When does a Dirac level dive? Critical couplings of the softened Coulomb field 1/√(r² + 4r) in two dimensions

In the continuum in two dimensions (ħ = c = 1, unit mass), the radial Dirac equations are G′ + κG/r = (1 + E − V)F and F′ − κF/r = (1 − E + V)G. Here V = −ζf, with f = 1/√(r² + 4r). For κ = −1/2, 1/2 and −3/2, bound the ζ at which the lowest level reaches the lower continuum, E = −1. Errors are relative to that ζ.

Bounds are rounded outwards (lower ones down, upper ones up). Errors come from the printed numbers.

At E = −1, eliminating F leaves the form ∫[(G′ + κG/r)²/(ζf) + (2 − ζf)G²] dr, which is positive until the level dives. Completing the square with any y(r) gives ζ ≥ inf L, where L = (2 + y′ − 2κy/r)/((1 + y²)f). Setting the form to zero for a trial G, with averages in G², gives ζ ≤ (1 + √(1 + PK))/P, with P = ⟨f⟩ and K = ⟨(G′/G + κ/r)²/f⟩. From a simple start, and with coefficients from convex optimization, each step adds the term that does best and can be rounded and proved in interval arithmetic, with near ties going to the shorter formula. A few of the others, picked by rank, are compared with it, using unrounded and uncertified optima. The tables give L at a few radii, the lower bound's error, and the time to round and prove it. Errors are measured from the middle of a validated node count's interval.

Take κ = −1/2.
1. With y = 0.6, L = (2 + 0.6/r)/(1.36f) ≥ 3.33, tightest at r ≈ 0.27.
2. Adding ln(1 + 5r) removes 91% of the error. That gain would be 95% as large with 1/(0.5 + r) and 43% with r e^(−10r). With y = 0.23 + 0.375 ln(1 + 5r), y′ + y/r = 0.23/r + 0.375(ln(1 + 5r)/r + 5/(1 + 5r)) and L ≥ 3.949, tightest at r ≈ 0.088 and 0.74.
3. Adding e^(−20r) removes 57% of the error. That gain would be 97% as large with r/√(0.0025 + r²) and 31% with r/(0.1 + r). With y = 0.22 + 0.369 ln(1 + 5r) − 0.08e^(−20r), y′ + y/r = 0.22/r + 0.369(ln(1 + 5r)/r + 5/(1 + 5r)) + (1.6 − 0.08/r)e^(−20r) and L ≥ 3.982, tightest at r ≈ 0.038, 0.18 and 0.57.
4. Adding √r removes 48% of the error. That gain would be 71% as large with e^(−2r) and 39% with 1/(0.2 + r). With y = 0.17 + 0.22 ln(1 + 5r) − 0.08e^(−20r) + 0.346√r, y′ + y/r = 0.17/r + 0.22(ln(1 + 5r)/r + 5/(1 + 5r)) + (1.6 − 0.08/r)e^(−20r) + 0.519/√r and L ≥ 3.994, tightest at r ≈ 0.20 and 0.92.
A node count gives 4.0070 < ζ < 4.0071.
step | L(0.02) | L(0.12) | L(0.36) | L(0.86) | L(2) | error | time
1 | 6.67 | 3.62 | 3.38 | 4.06 | 5.86 | 17% | 10 ms
2 | 4.500 | 3.958 | 3.979 | 3.953 | 4.164 | 1.4% | 70 ms
3 | 4.040 | 3.987 | 3.986 | 3.997 | 4.243 | 0.63% | 0.1 s
4 | 4.004 | 4.008 | 4.002 | 3.995 | 4.050 | 0.33% | 0.2 s
G = √r e^(−1.8r) has P ≈ 0.801744 and K = ⟨1.8²/f⟩ ≈ 4.91325, so ζ ≤ 4.020 (0.32%).

Take κ = 1/2.
1. With y = −0.6, L = (2 + 0.6/r)/(1.36f) ≥ 3.33, tightest at r ≈ 0.26.
2. Adding 1/(0.2 + r) removes 86% of the error. That gain would be 95% as large with ln(1 + 20r). With y = 0.5 − 0.535/(0.2 + r), y′ − y/r = −0.5/r + 2.675(1 + 10r)/(r(1 + 5r)²) and L ≥ 5.02, tightest at r ≈ 0.10 and 0.68.
3. Adding r/(0.01 + r²) removes 47% of the error. That gain would be 99% as large with r e^(−10r). With y = 0.66 − 0.8/(0.2 + r) + 0.113r/(0.01 + r²), y′ − y/r = −0.66/r + 4(1 + 10r)/(r(1 + 5r)²) − 2260r²/(1 + 100r²)² and L ≥ 5.15, tightest at r ≈ 0.18 and 0.86.
A node count gives 5.2988 < ζ < 5.2989.
step | L(0.02) | L(0.12) | L(0.4) | L(0.95) | L(2) | error | time
1 | 6.67 | 3.62 | 3.41 | 4.20 | 5.86 | 37% | 10 ms
2 | 6.57 | 5.03 | 5.14 | 5.13 | 6.44 | 5.3% | 80 ms
3 | 5.48 | 5.22 | 5.30 | 5.16 | 6.04 | 2.8% | 0.1 s
G = r^(3/2) e^(−2.7r) has P ≈ 0.598192 and K = ⟨(2/r − 2.7)²/f⟩ ≈ 6.89127, so ζ ≤ 5.46 (3.0%). G = r e^(−2r) has P ≈ 0.619710 and K = ⟨(1.5/r − 2)²/f⟩ ≈ 6.86487, so ζ ≤ 5.313 (0.27%).

Take κ = −3/2.
1. With y = 0.6, L = (2 + 1.8/r)/(1.36f) ≥ 6.09, tightest at r ≈ 0.67.
2. Adding ln(1 + 2r) removes 97% of the error. That gain would be 98% as large with 1/(2 + r). With y = 0.226 + 0.4394 ln(1 + 2r), y′ + 3y/r = 0.678/r + 0.4394(3 ln(1 + 2r)/r + 2/(1 + 2r)) and L ≥ 6.575, tightest at r ≈ 0.34 and 1.2.
3. Adding r/(4 + r²) removes 57% of the error. That gain would be 86% as large with e^(−10r). With y = 0.216 + 0.51 ln(1 + 2r) − 0.324r/(4 + r²), y′ + 3y/r = 0.648/r + 1.53 ln(1 + 2r)/r + 1.02/(1 + 2r) − 0.648(8 + r²)/(4 + r²)² and L ≥ 6.5846, tightest at r ≈ 0.36, 1.1 and 2.2.
A node count gives 6.59174 < ζ < 6.59175.
step | L(0.1) | L(0.4) | L(0.78) | L(1.4) | L(3) | error | time
1 | 9.42 | 6.34 | 6.12 | 6.64 | 8.76 | 7.6% | 10 ms
2 | 6.976 | 6.577 | 6.582 | 6.579 | 6.776 | 0.25% | 70 ms
3 | 6.926 | 6.5850 | 6.5860 | 6.5855 | 6.5956 | 0.11% | 0.1 s
G = r^(3/2) e^(−2.1r) has P ≈ 0.517877 and K = ⟨2.1²/f⟩ ≈ 9.38323, so ζ ≤ 6.606 (0.22%). G = r^(5/2) e^(−6.2√r) has P ≈ 0.513466 and K = ⟨(1/r − 3.1/√r)²/f⟩ ≈ 9.16754, so ζ ≤ 6.6003 (0.13%).

The local and trial bounds alone prove that κ = −1/2 dives before κ = 1/2, and prove that κ = 1/2 dives before κ = −3/2.